Temple and Schur bounds for V₄ as a square

All 4 sites are V⁴⁺ (s = 1/2). H = Σ J Sᵢ·Sⱼ over 4 bonds (model values, cm⁻¹):
J = 250 on 3–4
J = 200 on 1–2, 1–4, 2–3
Bound E(S), the lowest energy of total spin S, and find the ground state's spin.

Bounds are rounded outwards (lower ones down, upper ones up), and the terms of Schur's sum are rounded up. Errors and differences come from the printed numbers.

With S(…) summing spins, H is H₀ = 200 S(1,3)·S(2,4) plus V = 50 S₃·S₄. If S(1,3) and S(2,4) have spins a and b, H₀ has Kambe's levels ε = −100 a(a+1) − 100 b(b+1) + 100 S(S+1). Also 50 S₃·S₄ ≥ −50×(1/2)×(1/2 + 1) = −37.5.

By Weyl, a sector's nth level is at least its nth ε − 37.5; ρ is this bound for n = 2. Its first Kambe state has ⟨H⟩ = η ≥ E, where each bond of V adds J × projection factors × the dot product of the groups it joins. V's squared elements w to other states follow from 6j symbols, and only nonzero ones are listed. Temple gives E ≥ η − Σw/(ρ − η) if η < ρ. The Schur complement gives E ≥ L if L < ρ and Σ w/(ε − 37.5 − L) ≤ η − L.

S = 1, 3 multiplets: (a, b) = (1, 1) at ε = −200, (0, 1) at 0, (1, 0) at 0.
  η = −200 + 50×(1/2)×(1/2)×(−1) = −212.5, and ρ = −37.5.
  To (0, 1) at 0: w = 50²×1/8 = 312.5
  To (1, 0) at 0: w = 50²×1/8 = 312.5
  Temple: E ≥ −212.5 − 625/175 ≥ −216.08.
  Schur: L = −216.01 works, as 312.5/178.51 + 312.5/178.51 ≤ 1.75061 + 1.75061 = 3.50122 ≤ 3.51.

S = 0, 2 multiplets: (a, b) = (1, 1) at ε = −400, (0, 0) at 0.
  η = −400 + 50×(1/2)×(1/2)×(−2) = −425, and ρ = −37.5.
  To (0, 0) at 0: w = 50²×3/16 = 468.75
  Temple: E ≥ −425 − 468.75/387.5 ≥ −426.21.
  Schur: L = −426.21 works, as 468.75/388.71 ≤ 1.206 ≤ 1.21.

Diagonalization certifies −215.5777 ≤ E(1) ≤ −215.5776. Errors from that upper end, relative to η − E ≈ −212.5 + 215.5776 = 3.0776, with Schur and Ritz keeping the lowest Kambe states exactly:
  Weyl: ≥ −237.5 (712%)
  Temple: ≥ −216.08 (16%)
  1 state: ≥ −216.01 (14%), ≤ −212.5 (100%)
With the true second level, about −9.422, in place of ρ, Temple's formula would give −212.5 − 625/203.078 ≈ −215.5776, an error of <0.01%.

For other spins Weyl gives E(2) ≥ 162.5 from (1, 1). So S = 0 is lowest, by between −215.5777 + 425 = 209.4223 and −215.5776 + 426.21 = 210.6324 cm⁻¹.